Replacing the long-range repulsion in a C₁₀H₁₀ non-Kekulé diradical with one square by a short-range lower bound

The molecule is C₁₀H₁₀, with the SMILES [CH2]C=C1C([CH2])=CC1=CC=C. Its 10 carbons, numbered in that order, have one π orbital each, and the 10 bonds are 1–2–3–4–5, 6–7–8–9–10, 3–7 and 4–6. The Hamiltonian is H = −t Σ hᵢⱼ + U Σ nᵢ↑nᵢ↓ + Σ Vᵢⱼ(nᵢ − 1)(nⱼ − 1), where hᵢⱼ = Σσ (c†ᵢσ cⱼσ + h.c.) hops along a bond. Here t = 2.4 eV and U = 11.26 eV. The geometry is idealized as flat, with bonds of 1.4 Å, regular rings, radial bonds from the rings and 120° angles in the chains; 1–2–3–7, 3–7–8–9 and 7–8–9–10 are trans. The last sum has each pair of atoms once. At r Å apart, Vᵢⱼ is Ohno's form U/√(1 + (Ur/14.4)²) rounded to 0.01 eV, which at the shortest distances gives 7.59 eV at 1.40 Å, 6.11 eV at 1.98 Å and 5.25 eV at 2.425 Å.

E₀ is the lowest energy of this finite Pariser–Parr–Pople model with 10 π electrons. How much of the repulsion can a short-range model keep, while staying below it as an operator?

Bounds are rounded outwards (lower ones down, upper ones up), and the uniform repulsion W is rounded down. Errors come from the printed numbers.

Up to one-body terms the repulsion is ½Σᵢⱼ Vᵢⱼnᵢnⱼ, with Vᵢᵢ = U. Some of its rows are:
atom 1: 11.26, 7.59, 5.25, 4.30, 4.06, 3.24, 3.60, 2.93, 2.32, 1.98
atom 2: 7.59, 11.26, 7.59, 4.99, 3.98, 3.98, 4.99, 3.98, 2.93, 2.44
atom 3: 5.25, 7.59, 11.26, 7.59, 4.99, 6.11, 7.59, 4.99, 3.60, 2.79
atom 4: 4.30, 4.99, 7.59, 11.26, 7.59, 7.59, 6.11, 3.98, 3.24, 2.50
atom 5: 4.06, 3.98, 4.99, 7.59, 11.26, 4.99, 3.98, 2.91, 2.50, 2.03
atom 6: 3.24, 3.98, 6.11, 7.59, 4.99, 11.26, 7.59, 4.99, 4.30, 3.08
atom 7: 3.60, 4.99, 7.59, 6.11, 3.98, 7.59, 11.26, 7.59, 5.25, 3.67
atom 8: 2.93, 3.98, 4.99, 3.98, 2.91, 4.99, 7.59, 11.26, 7.59, 5.25

Put xᵢ = nᵢ − 1, so that Σxᵢ = 0; all eigenvalues below are on such neutral vectors. If V − W is positive semidefinite on them, dropping ½x·(V − W)x can only lower the energy. This is Onsager's argument, and it leaves the repulsion W and a one-body potential. The simpler model's ground state, tried in the full H, also gives an upper bound. A uniform on-site W can be as large as V's least eigenvalue, 1.682 eV, whose charge pattern is (0.08, −0.27, 0.54, −0.44, 0.12, 0.32, −0.49, 0.25, −0.12, 0.01). With W = 1.68 eV, the dropped term's mean in H's numerical ground state is spread over V's eigenvectors as follows.

eigenvalue v | ⟨x²⟩ along it | ½(v − 1.68)⟨x²⟩
1.682 | 0.6007 | 0.001
2.450 | 0.5804 | 0.223
2.874 | 0.5626 | 0.336
3.239 | 0.5195 | 0.405
4.869 | 0.3245 | 0.517
5.323 | 0.3246 | 0.591
9.165 | 0.1858 | 0.695
11.782 | 0.1007 | 0.509
17.532 | 0.0553 | 0.438

A small semidefinite program then chooses, for each of three ranges, a W that is positive semidefinite on neutral vectors and makes that mean nearly least, and V − W ⪰ 0 is checked exactly after rounding. The table has each entry where some W isn't 0.

atom or pair | V | W on-site | W up to one bond | W up to two bonds
1 | 11.26 | 4.87 | 6.05 | 6.28
2 | 11.26 | 1.25 | 5.05 | 6.15
3 | 11.26 | 1.87 | 3.42 | 6.51
4 | 11.26 | 0.82 | 4.02 | 6.70
5 | 11.26 | 4.75 | 6.16 | 7.25
6 | 11.26 | 3.43 | 4.39 | 5.95
7 | 11.26 | 0.44 | 3.85 | 4.70
8 | 11.26 | 3.25 | 3.66 | 5.83
9 | 11.26 | 1.12 | 4.06 | 7.73
10 | 11.26 | 5.54 | 7.21 | 9.84
1–2 | 7.59 | 0 | 2.25 | 2.81
2–3 | 7.59 | 0 | 1.13 | 2.91
3–4 | 7.59 | 0 | 0.83 | 3.04
3–7 | 7.59 | 0 | 0.74 | 2.43
4–5 | 7.59 | 0 | 2.06 | 3.51
4–6 | 7.59 | 0 | 0.92 | 3.26
6–7 | 7.59 | 0 | 1.20 | 1.69
7–8 | 7.59 | 0 | 1.29 | 1.77
8–9 | 7.59 | 0 | 0.55 | 3.40
9–10 | 7.59 | 0 | 2.22 | 5.30
1–3 | 5.25 | 0 | 0 | 1.04
2–4 | 4.99 | 0 | 0 | 0.47
2–7 | 4.99 | 0 | 0 | 0.53
3–5 | 4.99 | 0 | 0 | 1.07
3–6 | 6.11 | 0 | 0 | 1.47
3–8 | 4.99 | 0 | 0 | 0.46
4–7 | 6.11 | 0 | 0 | 1.32
5–6 | 4.99 | 0 | 0 | 1.47
6–8 | 4.99 | 0 | 0 | −0.19
7–9 | 5.25 | 0 | 0 | 0.37
8–10 | 5.25 | 0 | 0 | 2.33

Each interacting model's energy is certified by Barta's inequality in Lieb's cone of spin-reflection-positive states, in about 0.6 s. The best determinant found, with Sᶻ = 1, gives −18.861 eV, which is 1.101 eV above the last row's upper bound. Errors are measured from that bound, as shares of this correlation energy.

W | largest eigenvalue of V − W | dropped term's mean in H's state | Σ⟨nᵢ↑nᵢ↓⟩ in the simpler model | E₀ ≥ | E₀ ≤ | lower bound's error
none (Hartree) | 17.53 | 6.449 | degenerate | −28.140 | – | 743%
uniform on-site | 15.85 | 3.715 | 2.06 | −24.458 | −18.907 | 408%
on-site | 14.68 | 2.402 | 1.86 | −22.827 | −19.339 | 260%
up to one bond | 10.32 | 1.127 | 1.75 | −21.212 | −19.816 | 114%
up to two bonds | 5.20 | 0.479 | 1.68 | −20.474 | −19.925 | 47%
all of V | 0.00 | 0.000 | 1.63 | −19.963 | −19.962 | –

Cutting V off in the fluctuations x, while keeping the one-body potential, isn't safe. Taking U alone or U and the bonds' Vᵢⱼ as W leaves least eigenvalues of −9.58 and −9.74 eV in V − W, and gives energies of about −11.665 and −24.949 eV, the first of which is above E₀.